The spinless Salpeter equation for two quarks of mass 0.5 GeV in the Debye-screened Cornell potential

In the continuum in three dimensions (ħ = c = 1, r in GeV⁻¹), H = 2√(p² + 0.25) + V(r), with V = −0.5e^(−0.2r)/r + (1 − e^(−0.2r)). Bound the lowest level E for ℓ = 0 and 1. Gaps are relative to the binding energy below 2.

Bounds are rounded outwards (lower ones down, upper ones up). Gaps and other percentages come from the printed numbers.

Two local substitutes for the root give lower bounds. One is Herbst's inequality, which in the sector ℓ is |p| ≥ C/r with C = 2Γ(ℓ/2 + 1)²/Γ(ℓ/2 + ½)². It's applied after √(p² + 0.25) ≥ s|p| + 0.5√(1 − s²) for any s in [0, 1]. The other uses that the square root is operator monotone: for any φ(r), 0.25 + p² ≥ M = 0.25 + φ′ + (2ℓ + 2)φ/r − φ², so H ≥ V + 2√M if M ≥ 0. From above, the root lies below each tangent (0.25 + p² + μ²)/(2μ), which gives a Schrödinger operator, and Ritz's method can take it exactly in momentum space. All bounds are proved in interval arithmetic. Brackets show the gap to the best bound on the other side.

For ℓ = 0, where the binding energy is about 0.398 (uncertified):
- With C = 2/π and s = 0.65, V + 1.3C/r ≥ 0.5638, with its minimum at r ≈ 1.5, and the mass adds about 0.7599, so E ≥ 1.323 (70%).
- φ = 0.5/r gives M = 0.25/r² + 0.25 and E ≥ 1.184 (105%), tightest at r ≈ 1.1.
- φ = 0.22/r + 0.41r/√(4 + r²) gives M = 0.1716/r² + 0.25 + 1.0496/√(4 + r²) − 0.1681r²/(4 + r²) − 0.41r²/(4 + r²)^(3/2) and E ≥ 1.563 (9.9%), tightest at r ≈ 0.64 and 3.5.
- φ = 0.16/r + 0.4084r/√(4 + r²) + 0.3r e^(−2r) gives M = 0.1344/r² + 0.25 + 1.094512/√(4 + r²) − 0.16679056r²/(4 + r²) − 0.4084r²/(4 + r²)^(3/2) + 0.804e^(−2r) − 0.6r e^(−2r) − 0.24504r²e^(−2r)/√(4 + r²) − 0.09r²e^(−4r) and E ≥ 1.576 (6.6%), tightest at r ≈ 1.2 and ∞.
- The best φ solves a Klein–Gordon problem: a validated node count shows 0.25 + p² ≥ max(1.591 − V, 0)²/4, so E ≥ 1.591 (2.9%).
- The nonrelativistic tangent μ = 0.5 adds 1 to the level of p²/0.5 + V, at most 0.6599, so E ≤ 1.660 (17%).
- The tangent μ = 0.64 adds about 1.0306 to the level of p²/0.64 + V, at most 0.6011, so E ≤ 1.632 (10%).
- The radial function e^(−0.45r) has ⟨V⟩ = 16061/53240 ≈ 0.3017 and ⟨p²⟩ = 0.2025, so Jensen's inequality would put its kinetic term below 1.3454. Its momentum density, ∝ p²/(p² + 0.2025)⁴, gives about 1.3013, so E ≤ 1.603 (3.0%).
- Polynomials of 4, 6 and 8 terms times e^(−r) give E ≤ 1.60547, 1.60254 and 1.60235 (1.1 s).
So 1.591 ≤ E ≤ 1.60235, a gap of 2.9%. The last Ritz step gained 1.7% of that.

For ℓ = 1, where the binding energy is about 0.111 (uncertified):
- With C = π/2 and s = 0.61, V + 1.22C/r ≥ 0.9731, with its minimum at r ≈ 4.2, and the mass adds about 0.7924, so E ≥ 1.765 (112%).
- φ = 1.5/r gives M = 2.25/r² + 0.25 and E ≥ 1.744 (131%), tightest at r ≈ 3.9.
- φ = 0.4/r + 0.0863r e^(−0.1r) gives M = 1.04/r² + 0.25 + 0.36246e^(−0.1r) − 0.00863r e^(−0.1r) − 0.00744769r²e^(−0.2r) and E ≥ 1.879 (9.5%), tightest at r ≈ 3.3 and 11.
- φ = 0.08/r + 0.0905r e^(−0.1r) + 0.103r e^(−0.5r) gives M = 0.2336/r² + 0.25 + 0.43802e^(−0.1r) − 0.00905r e^(−0.1r) − 0.00819025r²e^(−0.2r) + 0.49852e^(−0.5r) − 0.0515r e^(−0.5r) − 0.018643r²e^(−0.6r) − 0.010609r²e^(−r) and E ≥ 1.8865 (2.8%), tightest at r ≈ 4.3 and 10.
- The best φ gives E ≥ 1.8883 (1.1%).
- The nonrelativistic tangent μ = 0.5 adds 1 to the level of p²/0.5 + V, at most 0.91718, so E ≤ 1.9172 (26%).
- The tangent μ = 0.6 adds about 1.01667 to the level of p²/0.6 + V, at most 0.88436, so E ≤ 1.9011 (12%).
- The radial function r e^(−0.36r) has ⟨V⟩ ≈ 0.67266 and ⟨p²⟩ = 0.1296, so Jensen's inequality would put its kinetic term below 1.23224. Its momentum density, ∝ p⁴/(p² + 0.1296)⁶, gives about 1.21710, so E ≤ 1.8898 (1.4%).
- Polynomials of 4, 6 and 8 terms times r e^(−0.5r) give E ≤ 1.889615, 1.889568 and 1.889565 (0.9 s).
So 1.8883 ≤ E ≤ 1.889565, a gap of 1.1%. The last Ritz step gained 0.24% of that.

The step from ℓ = 0 to ℓ = 1 is therefore between 0.285 and 0.299 GeV.